Band gap of a local-pseudopotential model of virtual-crystal AlAs0.5P0.5 in the zincblende structure

The lattice is face-centred cubic (F4̄3m), with a = 5.56 Å. In conventional axes, a primitive cell has Al at (0, 0, 0), and As0.5P0.5 at (1/4, 1/4, 1/4). Reciprocal vectors G = (h, j, l) have integer entries that are all even or all odd, and a position τ has phase G·τ = 2π(hτ₁ + jτ₂ + lτ₃).

In eV, an electron has H = 4.87 |k + G|² + V, where |G|² = h² + j² + l², with no spin–orbit coupling and no cutoff on G. V(G) is the mean of w exp(−iG·τ) over the two atoms' positions τ. The model's form factors w vanish except at these G and their images under symmetry:

G | G² | w of Al | w of As0.5P0.5
(1, 1, 1) | 3 | −1.56 | −4.29
(2, 0, 0) | 4 | −1.03 | −2.94
(2, 2, 0) | 8 | 0.73 | 0.17
(3, 1, 1) | 11 | 1.05 | 0.99

The lowest four bands Eₙ(k) are filled. Bound the gap Δ = min E₅(k) − max E₄(k) over the whole zone.

Bounds on V, |k| and the bands are rounded outwards (lower ones down, upper ones up), and scaled squared distances up. Unless stated otherwise, percentages and bounds on Δ come from the printed numbers.

Each species' structure factor gives the Fourier coefficients:

G | count | Σ exp(−iG·τ), Al | Σ exp(−iG·τ), As0.5P0.5 | V(G)
(1, 1, 1) | 8 | 1 | i | −0.78 − 2.145i
(2, 0, 0) | 6 | 1 | −1 | 0.955
(2, 2, 0) | 12 | 1 | 1 | 0.45
(3, 1, 1) | 24 | 1 | −i | 0.525 − 0.495i

With their counts, the sizes add up to about 46.7, and subdividing the cell proves V ≥ −18.3. Symmetry and time reversal leave 1/48 of the zone, a polyhedron with corners Γ = (0, 0, 0), L = (1/2, 1/2, 1/2), X = (1, 0, 0), U = (1, 1/4, 1/4), K = (3/4, 3/4, 0) and W = (1, 1/2, 0). There |k| ≤ 1.119, so beyond a cutoff H ≥ d(G) = 4.87(|G| − 1.119)² − 18.3. Once every d exceeds 15, the Ritz matrix minus Σ V|G⟩⟨G|V/(d − 15) over omitted waves (Schur) is a lower matrix, whose levels below 15 eV are lower bounds. Where a coarse search puts the edges, the two matrices give:

waves | next G² | least d | E₄ at Γ | E₅ at X
27 | 11 | 5 | ≤ 8.96, no lower bound | ≤ 11.45, no lower bound
59 | 16 | 22 | [8.34, 8.68] | [10.40, 10.98]
137 | 27 | 63 | [8.574, 8.596] | [10.841, 10.864]
283 | 43 | 126 | [8.58725, 8.58736] | [10.85120, 10.85143]

With 283 waves, the main points of the zone have these levels.

k | levels for V = 0 | lower bands, roughly | E₄ | E₅
Γ | 0, 14.61 (×8) | −3.5, 8.6, 8.6 | [8.58, 8.59] | [12.02, 12.03]
L | 3.65 (×2), 13.39 (×6) | −2.1, 3.0, 7.7 | [7.71, 7.72] | [11.52, 11.53]
X | 4.87 (×2), 9.74 (×4) | −1.5, 3.1, 6.3 | [6.34, 6.35] | [10.85, 10.86]
W | 6.09 (×4), 15.83 (×4) | −1.4, 3.5, 5.3 | [5.77, 5.78] | [13.75, 13.76]
U | 5.48 (×3), 10.35 (×2) | −1.5, 3.4, 5.1 | [6.72, 6.73] | [11.49, 11.50]

In between, H(k) − 4.87|k|² is affine in k. So on a tetrahedron, the top Ritz value in the centre's four valence states is convex, and its corner values bound E₄ from above. For E₅, add to the lower matrix a large multiple of the projector on the centre's four lowest states. That has rank four, so the least eigenvalue μ is still at most E₅. For any point c, μ − 4.87|k − c|² is concave in k, so its least value at the corners bounds the whole cell. With rounded entries, twelve tetrahedra give E₅ ≥ 10.11:

corners (worst 6 cells) | μ there | c | 4.87 × squared distance to c | least difference
(1/2, 1/4, 0), X, U, W | 12.64, 10.11, 11.05, 13.57 | X | 1.53, 0, 0.61, 1.22 | 10.11
(1/2, 1/4, 0), L, U, W | 12.59, 10.45, 10.99, 13.24 | (0.68, 0.41, 0.41) | 1.11, 0.24, 0.75, 1.36 | 10.21
(1/2, 1/4, 0), L, K, W | 12.60, 10.45, 11.08, 13.20 | (0.58, 0.58, 0.34) | 1.13, 0.19, 0.85, 1.46 | 10.23
(1/2, 0, 0), X, (1/2, 1/8, 1/8), (1/2, 1/4, 0) | 11.59, 10.24, 12.08, 12.54 | X | 1.22, 0, 1.37, 1.53 | 10.24
(1/2, 1/8, 1/8), X, U, (1/2, 1/4, 0) | 12.06, 10.25, 11.28, 12.53 | X | 1.37, 0, 0.61, 1.53 | 10.25
(1/2, 1/8, 1/8), L, U, (1/2, 1/4, 0) | 12.08, 10.63, 11.07, 12.48 | (0.69, 0.41, 0.41) | 0.97, 0.26, 0.72, 1.12 | 10.35

Conversely, E₄ ≥ 8.58725 at Γ and E₅ ≤ 10.85143 at X, so Δ ≤ 2.26418. The slack is the distance to that, as a share of its size. Now bisect the worst cell repeatedly, each half keeping its parent's bound if that is better. Here the corner values and distances aren't rounded.

tetrahedra | max E₄ ≤ | min E₅ ≥ | Δ ≥ | slack | time
3 + 3 | 12.86 | 9.28 | −3.58 | 258% | 0.9 s
12 + 12 | 10.17 | 10.11 | −0.06 | 103% | 4.6 s
50 + 50 | 8.75 | 10.76 | 2.01 | 11% | 23 s
200 + 200 | 8.5895 | 10.8510 | 2.2615 | 0.12% | 80 s

So 2.2615 ≤ Δ ≤ 2.26418 eV in this model. Before rounding, the cutoff's uncertainty in the two levels behind the upper bound makes up 13% of this interval. Discarding the cells whose bounds rule them out puts the minimum within 0.067 of X, up to symmetry. The direct gap at Γ is at least 12.02772 − 8.58736 = 3.44036.

Measured from E₄ at Γ, band 5 at three of these points depends on the form factors as follows.

w set to 0 at | L | X | U
no shell | [2.93, 2.95] | [2.26, 2.28] | [2.90, 2.92]
G² = 3 | [−0.10, −0.09] | [−3.93, −3.92] | [−2.72, −2.71]
G² = 4 | [1.74, 1.75] | [0.55, 0.56] | [1.83, 1.84]
G² = 8 | [2.31, 2.32] | [2.13, 2.14] | [2.75, 2.76]
G² = 11 | [0.98, 0.99] | [0.73, 0.74] | [1.47, 1.48]